Closed-walk bounds for the Γ-matrix Kitaev model on the pendant-spin hyperkagome lattice, K = (1, 1)

Spins 3/2, each with five anticommuting Hermitian matrices Γ that square to 1, sit on the infinite hyperkagome lattice with one extra site hanging from every site. Its 3D cell has twelve sites (A1 to A6, B1 to B6), and A4(0,1,0) is A4 shifted by (0,1,0) cells. Each cell's 18 bonds form two symmetry classes:
class 1, K₁ = 1: A1–A2, A1–A3, A1–A4, A1–A5, A2–A4(0,1,0), A2–A5, A2–A6(0,1,0), A3–A4, A3–A5(0,0,1), A3–A6(−1,0,0), A4–A6, A5–A6(−1,0,−1) (making a connected net)
class 2, K₂ = 1: A1–B1, A2–B3, A3–B5, A4–B4, A5–B2, A6–B6 (to the pendant sites, making dimers)
A site uses a different Γ for each of its bonds in H = Σ K ΓᵢΓⱼ. Bound the ground-state energy per site, e, without assuming a flux sector.

Bounds are rounded outwards (lower ones down, upper ones up). Gaps come from the printed bounds.

Kitaev's mapping turns H into free Majorana fermions with conserved bond signs uᵢⱼ = −uⱼᵢ = ±1. For the best signs, e = −⟨|ε|⟩/2, averaged over the eigenvalues ε of Mᵢⱼ = iKuᵢⱼ. Row sums show |ε| ≤ 5. The moments μₙ = ⟨εⁿ⟩ count closed walks, and odd loops cancel against their reverses. Let w₁ be the mean product of iu around these loops, from −1 (π flux) to 1:
w₁: A1–A4–A6–A3(1,0,0)–A1(1,0,0)–A5(1,0,0)–A6(0,0,−1)–A4(0,0,−1)–A3(0,0,−1)–A5, six decagons a cell
With ΣK² = 5 at A1 and 1 at B1,
  μ₂ = 3
  μ₄ = 23
  μ₆ = 217
  μ₈ = 2223
  μ₁₀ = 23843 + 10w₁
  μ₁₂ = 263489 + 480w₁ + 540v
where −1 ≤ v ≤ 1 averages the 270 further loops a cell that 12 steps can trace.

Cauchy–Schwarz gives e ≥ −√μ₂/2 ≥ −0.8661. An even polynomial that touches t = |ε| from above at 1 and 3 uses more:
  171 + 235t² − 23t⁴ + t⁶ − 384t = (t − 1)²(t − 3)²(19 + 8t + t²) ≥ 0.
Averaging gives 384⟨|ε|⟩ ≤ 564 for any flux. So e ≥ −47/64 > −0.7344.

For a trial sector, take u = 1 along each bond as listed, but −1 on A1–A2 and A2–A5, repeated in every cell. Then w₁ = 1, and this sector has μ₄ = 23 and μ₆ = 217. Hölder's inequality gives e ≤ −√(μ₂³/μ₄)/2 ≤ −0.5417, and polynomials under |ε| of degree 8, 12 and 32 give −0.6141, −0.6425 and −0.6831. An uncertified band sum is −0.6907.

Any even polynomial above |ε| on [0, 5] bounds e from below once every loop is given its worst flux. A linear program picks one of each degree, and Sturm's theorem checks it. The last two columns describe the uncertified optimum, and like the gap they use the loop relations.
degree | loop types | e ≥ | with loop relations | relative gap to −0.6831 | touches at t | w₁
2 | 0 | −0.8661 | −0.8661 | 27% | 1.7 | –
4 | 0 | −0.8174 | −0.8174 | 20% | 1.5, 5.0 | –
6 | 0 | −0.7332 | −0.7332 | 7.3% | 0.9, 3.1 | –
8 | 0 | −0.7267 | −0.7267 | 6.4% | 0.9, 3.0, 5.0 | –
10 | 1 | −0.7081 | −0.7081 | 3.7% | 0.7, 2.4, 3.4 | 1
12 | 16 | −0.7068 | −0.7063 | 3.4% | 0.7, 2.3, 3.3, 5.0 | 0.5
14 | 77 | −0.7017 | −0.7011 | 2.6% | 0.6, 2.0, 3.1, 3.5 | −0.22
The 498 loop relations at degree 14 are among the linear inequalities that follow when two loops' signs fix that of a third.

The best lower bound is the table's entry for degree 14 with loop relations, from a separate polynomial that isn't printed. So −0.7011 ≤ e ≤ −0.6831. The 0.018 between the bounds is too wide for this energy argument to fix the sign of w₁.